Proving the ground-state spin of a dimer of σ-bonded four-orbital ions with seven electrons as the crystal field varies

The cluster has eight orbitals and seven electrons, with model parameters in eV:
- ions A and B: orbitals σ, a, b and c at ε = 0, with σ raised by 0.3; U = 5, J = 0.8
Each atom has Σ εᵢnᵢ + U Σ nᵢ↑nᵢ↓, plus Kanamori's (U − 5J/2)nᵢnⱼ − 2J Sᵢ·Sⱼ + J(c†ᵢ↑c†ᵢ↓cⱼ↓cⱼ↑ + h.c.) for each pair of its orbitals. The hopping −t Σσ (c†ᵢσ cⱼσ + h.c.) has t = 0.6 for A(σ)–B(σ).

Let H(λ) be this Hamiltonian with λ eV added to the levels of A(c) and B(c). E(S) is the finite model's lowest energy with seven electrons and total spin S. Which spin is lowest at each point of 0 ≤ λ ≤ 5?

Lower bounds are rounded down (after a tiny safety margin that can shift even round values), intervals where the spin is proved are rounded inwards, and those that contain a crossing outwards. Percentages come from the printed intervals.

Values on a grid prove nothing in between, but each E is a minimum of functions linear in λ, and so is concave. It therefore lies above the chord through any two lower bounds, between their points, and below the straight line ⟨H(λ)⟩ of any one trial state, whose slope is that state's occupation of the raised orbitals. The lower bounds below come from verified Cholesky factorizations (the numbers of multiplets are 2352 for S = 1/2, 216 for S = 5/2 and eight for S = 7/2; 23 s in all), and the lines from the lowest state at each point, rounded upwards.

λ | E(1/2) ≥ | line above E(1/2) | E(5/2) ≥ | line above E(5/2) | E(7/2) ≥ | line above E(7/2) | other spins ≥
0 | 23.4560 | 23.4561 + 2.0001λ | 23.2119 | 23.212 + 2.0001λ | 23.0999 | 23.1001 + 2.0001λ | 23.3302
0.6 | 24.4410 | 23.8402 + 1.0016λ | 24.4119 | 23.212 + 2.0001λ | 24.2999 | 23.1001 + 2.0001λ | 24.4699
1 | 24.8416 | 23.8405 + 1.0012λ | 24.9211 | 23.9206 + 1.0007λ | 24.9999 | 24.0001 + 1.0001λ | 24.8703
2 | 25.8424 | 23.8413 + 1.0007λ | 25.9216 | 23.921 + 1.0004λ | 25.9999 | 24.0001 + 1.0001λ | 25.8710
3 | 26.8429 | 23.8419 + 1.0004λ | 26.9219 | 23.9214 + 1.0003λ | 26.9999 | 24.0001 + 1.0001λ | 26.8714
3.5 | 27.3431 | 23.8421 + 1.0004λ | 27.4220 | 23.9215 + 1.0002λ | 27.4999 | 24.0001 + 1.0001λ | 27.3716
3.75 | 27.5931 | 23.8422 + 1.0003λ | 27.6153 | 27.5321 + 0.0223λ | 27.7499 | 24.0001 + 1.0001λ | 27.6216
3.8 | 27.6432 | 23.8422 + 1.0003λ | 27.6164 | 27.5343 + 0.0217λ | 27.7999 | 24.0001 + 1.0001λ | 27.6716
4 | 27.7146 | 27.6362 + 0.0197λ | 27.6205 | 27.5423 + 0.0196λ | 27.9999 | 24.0001 + 1.0001λ | 27.7581
5 | 27.7304 | 27.6669 + 0.0128λ | 27.6362 | 27.5732 + 0.0127λ | 28.9999 | 24.0001 + 1.0001λ | 27.7742

The lines above E(5/2) from λ = 4 and 5 meet at λ ≈ 4.478, at a height of 27.6301. The nearest rival chord, under E(1/2), is at 27.7222 there and clears both ends too, so S = 5/2 on that whole interval. Between λ = 0.6 and 1, the chord under E(1/2) minus the line 23.1001 + 2.0001λ above E(7/2) goes from 0.14084 to −0.2586, which gives S = 7/2 from 0.6 up to 0.741. Between λ = 1 and 0.6, the chord under E(7/2) minus the line 23.8405 + 1.0012λ above E(1/2) goes from 0.1582 to −0.14132, which gives S = 1/2 from 1 down to 0.789. Between λ = 3.8 and 3.75, the chord under E(1/2) minus the line 27.5343 + 0.0217λ above E(5/2) goes from 0.02644 to −0.022575, which gives S = 5/2 from 3.8 down to 3.774. The points were chosen one at a time, each near the middle of a long stretch that was still open. Using every interval's chords and the lines from its two ends, they decide this much:

point added | proved | share of the range left open
0 and 5 | S = 7/2 on (0, 0.1); S = 5/2 on (4.89, 5) | 96%
2 | S = 7/2 on (0, 0.17); S = 1/2 on (1.9, 2.07); S = 5/2 on (4.85, 5) | 90%
4 | S = 7/2 on (0, 0.17); S = 1/2 on (1.9, 2.49); S = 5/2 on (3.9, 5) | 63%
1 | S = 7/2 on (0, 0.38); S = 1/2 on (0.95, 2.49); S = 5/2 on (3.9, 5) | 40%
3 | S = 7/2 on (0, 0.38); S = 1/2 on (0.95, 3.24); S = 5/2 on (3.89, 5) | 24%
3.5 | S = 7/2 on (0, 0.38); S = 1/2 on (0.95, 3.62); S = 5/2 on (3.88, 5) | 17%
0.6 | S = 7/2 on (0, 0.74); S = 1/2 on (0.79, 3.62); S = 5/2 on (3.88, 5) | 6.2%
3.8 | S = 7/2 on (0, 0.74); S = 1/2 on (0.79, 3.72); S = 5/2 on (3.78, 5) | 2.2%
3.75 | S = 7/2 on (0, 0.741); S = 1/2 on (0.789, 3.772); S = 5/2 on (3.774, 5) | 1.0%

The octet and the doublet cross somewhere in 0.741 ≤ λ ≤ 0.789. At λ = 0.6 their lines' slopes are 2.0001 and 1.0016, so raising λ favours the doublet. The doublet and the sextet cross somewhere in 3.772 ≤ λ ≤ 3.774. At λ = 3.75 their lines' slopes are 1.0003 and 0.0223, so raising λ favours the sextet.